Gap of a valence-bond solid of spins 3, 5/2 and 7/2

An infinite chain repeats the sites A, B, C, of spins 3, 5/2, 7/2. H = Σhᵢ has 2P(9/2) + 2P(11/2) on AB, 3P(4) + 2P(5) + P(6) on BC and 3P(7/2) + 2P(9/2) + P(11/2) + 3P(13/2) on CA, where P(J) projects two neighbours on total spin J. Bound the bulk gap Δ.

All bounds are rounded outwards (lower ones down, upper ones up). The percentage width comes from the printed bounds, as does the percentage after “at least”, which is rounded down.

The ground state Ω has n = 2, 3, 4 spin-½ singlets on AB, BC, CA, which caps J at 7/2, 3, 5/2, and is unique by the AKLT argument. With x = Sᵢ·Sᵢ₊₁:
AB: J = 1/2, 3/2, 5/2, 7/2, 9/2, 11/2 has x = −10, −17/2, −6, −5/2, 2, 15/2, so h = −(x + 10)(2x + 17)(x + 6)(2x + 5)(4x − 33)/226800
BC: J = 1, 2, 3, 4, 5, 6 has x = −45/4, −37/4, −25/4, −9/4, 11/4, 35/4
CA: J = 1/2, 3/2, 5/2, 7/2, 9/2, 11/2, 13/2 has x = −27/2, −12, −19/2, −6, −3/2, 4, 21/2

Upper bounds. The single mode ΣuᵢSᵢᶻΩ is orthogonal to Ω. Sᵢᶻ raises a bond's total spin J by at most 1, so the bond costs K|uᵢ − uᵢ₊₁|², with K the product of the top J's probability, the mean squared matrix element and the first penalty. Correlations are ⟨SᵢᶻSⱼᶻ⟩ = (Sᵢ+1)(Sⱼ+1)/3 times −n/(n+2) for each bond between.
bond | J: probability | squared element | K | −n/(n+2)
AB | 1/2: 1/5, 3/2: 8/25, 5/2: 54/175, 7/2: 6/35 | 7/2 → 9/2: 55/54 | 22/63 | −1/2
BC | 1: 2/5, 2: 2/5, 3: 1/5 | 3 → 4: 165/112 | 99/112 | −3/5
CA | 1/2: 5/14, 3/2: 3/7, 5/2: 3/14 | 5/2 → 7/2: 44/21 | 66/49 | −2/3
For uᵢ = (−1)ⁱ a cell has energy 18205/1764 and squared norm 115/2, so Δ ≤ 0.180. Multiplying uᵢ by 4, 5, 0 on A, B, C changes these to 56397/784 and 3525/8, so Δ ≤ 0.164. Optimizing a plane wave that alters Ω's matrix-product tensors on 1, 2 sites (35, 211 parameters, 0.3 s) gives Δ ≤ 0.164, 0.103 at a phase per cell of π. On 1 site, waves with Sᶻ = 0, 1, 2 give 0.164, 0.164, 0.440.

On three sites the penalized spins of the two bonds overlap by 6j symbols. The lowest sectors of h₁ + h₂ with several states in which both bonds can be penalized:
sites | total spin | bond spins | overlaps | least nonzero level
ABC | 3 | 9/2,11/2 × 4,5,6 | [[74√3/231,43√22/924,√910/924], [√195/77,√1430/924,√14/924]] | 0.8594
ABC | 4 | 9/2,11/2 × 4,5,6 | [[6√65/77,109√110/2772,5√70/396], [5√273/231,5√462/924,√6/132]] | 0.3544
ABC | 5 | 9/2,11/2 × 4,5,6 | [[29√210/924,√385/33,5√10/66], [5√6/22,5√11/66,√14/66]] | 0.07524
ABC | 6 | 9/2,11/2 × 4,5,6 | [[−√6/132,3√22/22,√210/33], [2√15/11,2√55/33,√21/33]] | 1188E⁴ − 11880E³ + 39387E² − 49275E + 19978 = 0, E = 0.8273
BCA | 2 | 4,5 × 7/2,9/2 | [[17√15/105,√30/21], [8√10/105,√5/42]] | 0.7793
BCA | 3 | 4,5,6 × 7/2,9/2,11/2 | [[13√330/462,74√3/231,√195/77], [5√5/21,43√22/924,√1430/924], [√1001/231,√910/924,√14/924]] | 0.1173
BCA | 4 | 4,5,6 × 7/2,9/2,11/2,13/2 | [[−43√30/2310,179√15/1155,17√105/385,√42/66], [47√2145/3465,101√4290/13860,167√30030/180180,√3003/2574], [√1365/99,√2730/396,7√390/5148,√39/2574]] | 0.6777
BCA | 5 | 4,5,6 × 7/2,9/2,11/2,13/2 | [[−47√195/1155,19√210/2310,67√195/1430,9√91/286], [√1430/165,√385/30,√(88/585),√(7/858)], [√455/33,7√10/66,2√455/429,√39/429]] | 1.233
CAB | 2 | 7/2,9/2 × 9/2,11/2 | [[47√22/462,√(8/693)], [10√11/231,√77/462]] | 3087E⁴ − 27783E³ + 87920E² − 116809E + 54813 = 0, E = 1.134
CAB | 3 | 7/2,9/2,11/2 × 9/2,11/2 | [[2√110/33,4√286/231], [85/231,5√65/462], [5√65/462,1/77]] | 0.4573
CAB | 4 | 7/2,9/2,11/2,13/2 × 9/2,11/2 | [[38√78/693,4√910/231], [65√39/693,5√455/462], [277√273/18018,√65/143], [√2730/1287,√26/858]] | 0.08743
CAB | 5 | 7/2,9/2,11/2,13/2 × 9/2,11/2 | [[−√182/462,2√130/33], [20/33,5√35/66], [31√182/858,2√130/143], [√390/143,√546/858]] | 0.8189
Over all sectors, listed or not, the nonzero levels are at least 0.0752 on ABC; 0.1173 on BCA; 0.0874 on CAB. As H² ≥ Σ(hᵢ + hᵢ₊₁)² − Σhᵢ², and h² is at most its largest weight times h, H² ≥ γH holds with γ, set by BC, equal to 0.0752 + 0.1173 − 3, which is not positive.

Lower bounds. Let εₘ be the least nonzero level of m consecutive terms with open ends. Terms more than 1 apart commute, so their products are ≥ 0, and ‖h‖ ≤ 3. Squaring the block and adding its translates, as Knabe did, then gives Δ ≥ (mεₘ − 3)/(m − 1), which no length below makes positive. More flexibly, a semidefinite program makes Σᵢⱼhᵢhⱼ/(m − |i − j|) − γΣhᵢ/m + Y⊗1 − 1⊗Y ≥ 0 on the block, where Y acts on the excited states of m − 1 terms, within each total spin. Over all translates Y cancels and only distant products are missing, so H² ≥ γH and Δ ≥ γ.
m | largest matrix | εₘ ≥ | its total spin and sites | unknowns in Y | γ | seconds
2 | 6 | 0.0752 | 5, ABC | 9 | fails (≈ −2.1) | 0.1
3 | 34 | 0.0773 | 3/2, CABC | 252 | fails (≈ −0.28) | 1
4 | 198 | 0.0898 | 9/2, ABCAB | 8119 | 0.0371 | 118

What mattered at m = 4. Each version of that inequality is limited by a worst block state (uncertified), whose products at distance 0, 1, … add up to about the best γ, in units of its energy. With Y = 0 it has 24, 46, 29, 1% of its energy on successive terms, whereas Y forces equal shares, on average over where the block starts.
version | % of its energy in the leading parts of h | products by distance | γ
Y = 0 | CA(7/2): 45, AB(9/2): 22, BC(4): 16, BC(5): 9, the rest: 8 | 2.592, −3.329, 0.211, 0.015 | none
no products beyond distance 1 | AB(9/2): 22, BC(4): 21, CA(7/2): 20, CA(9/2): 14, the rest: 23 | 2.395, −3.174 | none
full | AB(9/2): 30, CA(7/2): 23, BC(4): 22, CA(9/2): 9, the rest: 16 | 2.4409, −2.8634, 0.4411, 0.0186 | 0.0371

So 0.0371 ≤ Δ ≤ 0.103, a width of 64% of the upper bound. The bound from the best explicit u above is too high by at least 59%.